The saturation field of the spin-½ Heisenberg J₁–J₄ chain

Each site n ∈ ℤ has a spin Sₙ of length ½ (ħ = 1), and

H = H₀ − h Sᶻ_total, with H₀ = Σₙ [−Sₙ·Sₙ₊₁ + Sₙ·Sₙ₊₄].

Bracket h_sat, the least h at which the polarized state is a ground state.

Bounds are rounded outwards (lower ones down, upper ones up), but values after ≈ are rounded to the nearest. Excesses come from the printed numbers.

The polarized state has ⟨H₀⟩ = −1/4 + 1/4 = 0 per site. A magnon (one spin lowered by a step) of momentum k costs h + T(k), with T(k) = −cos k + cos 4k.

With u = cos k, h + T = h + 8u⁴ − 8u² − u + 1. This is h at k = 0 and h + 2 at k = π. Over all k, the largest root in h occurs at k ≈ 0.236π. Below it a magnon lowers the energy, so h_sat ≥ h₁ ≈ 1.722096.

For each spin let ν = ½ − Sᶻ and β = S⁺. Then, summing the quadratic form over sites, H = const + β†(h + T)β + V, with

V = Σₙ [−νₙνₙ₊₁ + νₙνₙ₊₄].

Magnons attract through νₙνₙ₊₁, so h₁ might not suffice.

From above, H is the sum of the translates of

K = −(1/4) (S₁·S₂ + S₂·S₃ + S₃·S₄ + S₄·S₅) + S₁·S₅ − h[(1/5) (Sᶻ₁ + Sᶻ₂ + Sᶻ₃ + Sᶻ₄ + Sᶻ₅)],

whose polarized state lies below all its states with 1, 2, 3 and 4 magnons beyond h ≈ 4.444, 2.222, 1.481 and 1.111 respectively (no larger number needs more than the highest of these), so h_sat ≤ 4.444. Longer runs of sites, and added terms that cancel between translates, give these upper bounds:

cluster | equal shares | best terms added | excess over 1.72209 | time
S₁…S₅ | 4.444 | 1.7267 | 0.27% | 0.09 s
S₁…S₆ | 2.756 | 1.72210 | 0.00058% | 0.1 s

So 1.72209 ≤ h_sat ≤ 1.72210, which is within 0.00001 of h₁. The upper bound comes from the row S₁…S₆, by a separate certificate that is not printed.

With coupling g on Sₙ·Sₙ₊₄:

g | h₁ | reached at | best upper bound on S₁…S₇
0.25 | (−7 + 5√5)/16 ≈ 0.2613 | k ≈ 0.200π | 0.2663
0.5 | 0.7360 | k ≈ 0.224π | 0.7360
1.5 | 2.7172 | k ≈ 0.241π | 2.7173
2 | 3.7148 | k ≈ 0.243π | 3.7148
3 | 5.7122 | k ≈ 0.245π | 5.7123